Lowest energy at 8 flux quanta per cell in a rectangular lattice with plane group p2gg

A spinless charge in the infinite plane has H = (−i∇ − A)² + V, with

V = 0.5 C₁ + 0.3 C₂
C₁ = cos x cos y
C₂ = sin 2x sin y

The coordinates are the phases bᵢ·r of the cell's reciprocal basis, so ∇² = ∂x² + 0.5∂y², with energies in units of ħ²b₁²/2m. Reciprocal vectors G = (h, j) have integer entries, and |G|² = h² + 0.5j². Lengths are in units of 1/b₁. The field B = curl A is uniform, and B times the cell's area is 2π × 8. Bound the bottom E₀ of the spectrum.

Bounds are rounded outwards (lower ones down, upper ones up) unless marked ≈, and the factors exp(−X/2) and √(1 − exp(−X)) below are rounded up. Percentages come from the printed numbers.

The cell's area is 4π²/√0.5, so B ≈ 0.9003163, and without V the Landau levels are (2n + 1)B. Term by term V ≥ −(0.5×1 + 0.3×1) = −0.8, and subdividing the cell proves V ≥ v = −0.509. Hence E₀ ≥ B + v ≥ 0.391. By the diamagnetic inequality, E₀ is also at least its value with no field, which plane waves put above −0.047. To mix the two, let K = (−i∇ − A)² ≥ B and write H = 0.9K + (0.1K + V). The bracket is at least the bottom of −0.1∇² + V, which plane waves put above −0.269. So E₀ ≥ 0.9B − 0.269 ≥ 0.541, better than either.

Let P project on the lowest Landau level. It turns a wave exp(iG·r) into exp(−X/2) times a unitary, with X = |G|²/2B. These are the waves of V and V²:

wave | G² | sum of coefficients' sizes ≤ | X | exp(−X/2) ≤
C₁ | 1.5 | 1 | 0.833 | 0.660
C₂ | 4.5 | 1 | 2.50 | 0.287
C₃ = cos 2y | 2 | 1 | 1.111 | 0.574
C₄ = sin x sin 2y | 3 | 1 | 1.666 | 0.435
C₅ = cos 2x | 4 | 1 | 2.22 | 0.330
C₆ = cos 2x cos 2y | 6 | 1 | 3.3322 | 0.189
C₇ = sin 3x sin 2y | 11 | 1 | 6.11 | 0.048
C₈ = cos 4x | 16 | 1 | 8.89 | 0.012
C₉ = cos 4x cos 2y | 18 | 1 | 10.0 | 0.007

So ‖PVP‖ ≤ 0.5×0.66 + 0.3×0.287 = 0.4161. Each wave leaks out of the level with amplitude √(1 − exp(−X)), so the squared coupling to higher levels is at most (0.5×0.752 + 0.3×0.959)² ≤ 0.441. It's also at most ‖PV²P‖, and
V² = 0.085 + 0.04 C₃ + 0.075 C₄ + 0.0625 C₅ + 0.0625 C₆ + 0.075 C₇ − 0.0225 C₈ + 0.0225 C₉
makes that at most 0.085 + 0.04×0.574 + 0.075×0.435 + 0.0625×0.33 + 0.0625×0.189 + 0.075×0.048 + 0.0225×0.012 + 0.0225×0.007 ≤ 0.178. The two blocks of H are at least B − 0.4161 ≥ 0.4842 and 3B + v ≥ 2.1919. The 2×2 matrix with that diagonal and squared coupling 0.178 gives E₀ ≥ 0.385, which is no improvement. From above, the level's Gaussian state damps each wave by exp(−X). Centred at (0, 1)π, where C₁ ≈ −1.00 and C₂ ≈ 0, it gives E₀ ≤ 0.683.

The unitaries for (1, 0) and (0, 1) commute up to exp(±2πi × 1/8), so they reduce to 8×8 clock and shift matrices, times phases exp(iθ₁) and exp(iθ₂). Now let P keep N levels. At each θ, Ritz's method gives an upper bound. Any E < (2N + 1)B + v is a lower one if no eigenvalue falls below it on subtracting [PV²P − (PVP)²]/[(2N + 1)B + v − E] (Schur). The best state's energy is stationary in θ, so a grid of half-spacing δ misses it by at most ½Σ|V(G)|(|h| + |j|)²δ² ≈ 2.35δ², an allowance that the lower bounds include.

N | (2N + 1)B + v | E₀ ≥ | E₀ ≤ | width/(B − E₀) | allowance for θ | time
1 | 2.19 | 0.628 | 0.660 | 12% | 0.00012 | 0.4 s
2 | 3.99 | 0.6399 | 0.6481 | 3.2% | 0.00012 | 0.9 s
4 | 7.59 | 0.64216 | 0.64305 | 0.35% | 1.4×10⁻⁵ | 1.7 s
8 | 14.80 | 0.642342 | 0.642367 | 0.0097% | 1.4×10⁻⁵ | 4.4 s
14 | 25.60 | 0.642343 | 0.642358 | 0.0058% | 1.4×10⁻⁵ | 11 s

So 0.642343 ≤ E₀ ≤ 0.642358, and the lattice lowers the energy by between 0.257958 and 0.257974. The table's percentages take B − E₀ as 0.257958. The lowest level's upper bound alone finds 93% of the proved 0.257958. At other fields:

flux quanta | B | E₀ | B − E₀
0 | 0 | [−0.047, −0.046] | [0.046, 0.047]
4 | 0.4502 | [0.269, 0.270] | [0.180, 0.182]
8 | 0.9003163 | [0.642343, 0.642358] | [0.257958, 0.257974]
16 | 1.8006 | [1.446, 1.447] | [0.353, 0.355]